Two-sided bounds on the π ionization energies of 3-nitroaniline

3-Nitroaniline, C₆H₆N₂O₂, has the SMILES Nc1cccc([N+](=O)[O-])c1, whose order numbers its heavy atoms. It is held planar, with these (y, z) in Å: N1 (1.57, 2.09), C2 (0.59, 1.13), C3 (−0.78, 1.48), C4 (−1.77, 0.50), C5 (−1.44, −0.86), C6 (−0.08, −1.19), N7 (0.30, −2.61), O8 (1.50, −2.88), O9 (−0.60, −3.45), C10 (0.93, −0.24), H on N1 (2.54, 1.85), H on N1 (1.33, 3.07). The other hydrogens lie on the outer bisectors, with C–H = 1.09 Å. Ĥ is the Coulomb Hamiltonian of 8 of its 12 valence π electrons (64 electrons in all are frozen) in 8 orbitals: π₃² π₄² π₅² π₆² of Hartree–Fock (RHF) in 6-31G, and the 4 virtual π combinations closest to the STO-3G space. Its rounded integrals define a finite-basis problem, not the continuum one. Energies are in eV, with totals counted from E(RHF) = −488.983 Eh. The Fock levels are π₃ −12.93 (41% on N1), π₄ −11.94 (51% on O9), π₅ −10.24 (27% each on C3 and C4), π₆ −8.49 (25% each on C5 and N1), π₇ 2.52 (31% on N7), π₈ 5.78 (33% on C4), π₉ 6.27 (25% on C6) and π₁₀ 11.73 (18% on C2). Percentages are uncertified weights of orbitals on atoms and, below, of vectors in excitations i → a of the RHF determinant (only the largest are listed).

ψ is the lowest of 1764 ¹A′ states (in Cs). Bound the vertical ionization energies I₁ ≤ I₂ ≤ …, counted within each symmetry, to ²A″ states of C₆H₆N₂O₂⁺ in the same orbitals, with trial spaces of up to n + 1 holes and n particles (1h, 2h1p, …) and sharp floors under higher levels. Bounds are rounded outwards. Widths are taken from the printed bounds; other table entries, intermediate steps and diagnostics use unrounded values.

As exceptions, the intervals for I + ε and comparisons between bounds come from the printed numbers. In the tables, the Ritz value θ₁ is an upper bound, and so is rounded up.

A converged Temple bound fixes ψ's energy at −2.3292. Counted from there, Ritz values θ_j are upper bounds on I_j. Let W be the Gram matrix of their residuals, with W₁₁ = σ₁². Let β_m be level m + 1, rounded down after an untimed diagonalization and proved by a Cholesky factorization, so that I_(m+1) ≥ β_m. If θ_m < β_m, the eigenvalues of the m×m matrix θ_j δ_jk − W_jk/√((β_m − θ_j)(β_m − θ_k)) are lower bounds on I₁ to I_m (Lehmann; Temple for m = 1).

²A″ has 2352 states, beginning with 85% π₆ hole, 84% π₅ hole, 42% π₄ hole and 32% π₄ π₆ → π₇, and β₁ = 10.03, β₂ = 11.11 and β₃ = 11.95. The bare π₆ hole has θ = 8.493 + 2.329, and 18% of its variance is from 2h1p terms; its largest part is 26% π₄² π₆ → π₇². At 3h2p, θ₁ = 8.525, θ₂ = 10.227, W₁₁ = 6.326, W₂₂ = 5.812 and |W₁₂| = 0.2450. Temple gives I₁ ≥ 8.525 − 6.326/(10.03 − 8.525) ≈ 4.32. For m = 2 the diagonal is 8.525 − 6.326/2.585 = 6.08 and 10.227 − 5.812/0.883 = 3.64, and the coupling 0.2450/√(2.585×0.883) = 0.162, so I₁ ≥ 3.63 and I₂ ≥ 6.08.
space | size | ms | θ₁ | σ₁ | I₁ ≥ (m = 1) | I₁ ≥ (m = 2) | I₁ ≥ (m = 3) | I₂ without β₁ | I₃ without β₂
1h | 4 | 20 | 10.83 | 6.58 | – | – | – | ≤ 12.57 | ≤ 14.28
2h1p | 68 | 26 | 10.24 | 6.04 | – | – | – | ≤ 11.88 | ≤ 12.49
3h2p | 412 | 47 | 8.53 | 2.52 | 4.32 | 3.63 | −7.99 | [6.63, 10.23] | [6.90, 11.50]
4h3p | 1176 | 280 | 8.42 | 1.81 | 6.38 | 7.16 | 7.48 | [8.53, 10.12] | [9.23, 11.16]
5h4p | 1940 | 1700 | 8.339 | 0.448 | 8.219 | 8.265 | 8.282 | [9.965, 10.043] | [10.91, 11.12]
6h5p | 2284 | 2900 | 8.336 | 0.202 | 8.311 | 8.320 | 8.323 | [10.027, 10.041] | [11.1047, 11.1117]
At 4h3p, m = 3 is 2.2 times as tight as Temple. At 3h2p, m = 3 is 3.9 times looser than Temple.

The best bounds, including those from β, compare with Koopmans' theorem (ε is the Fock level, as rounded) as follows, for the distinct tabulated levels enclosed to within 2 eV:
state | largest part | I | width/I | Koopmans' −ε | I + ε
1 ²A″ | 85% π₆ hole | [8.323, 8.336] | 0.16% | 8.49 | [−0.167, −0.154]
2 ²A″ | 84% π₅ hole | [10.03, 10.041] | 0.11% | 10.24 | [−0.210, −0.199]
3 ²A″ | 42% π₄ hole | [11.11, 11.1117] | 0.015% | – | –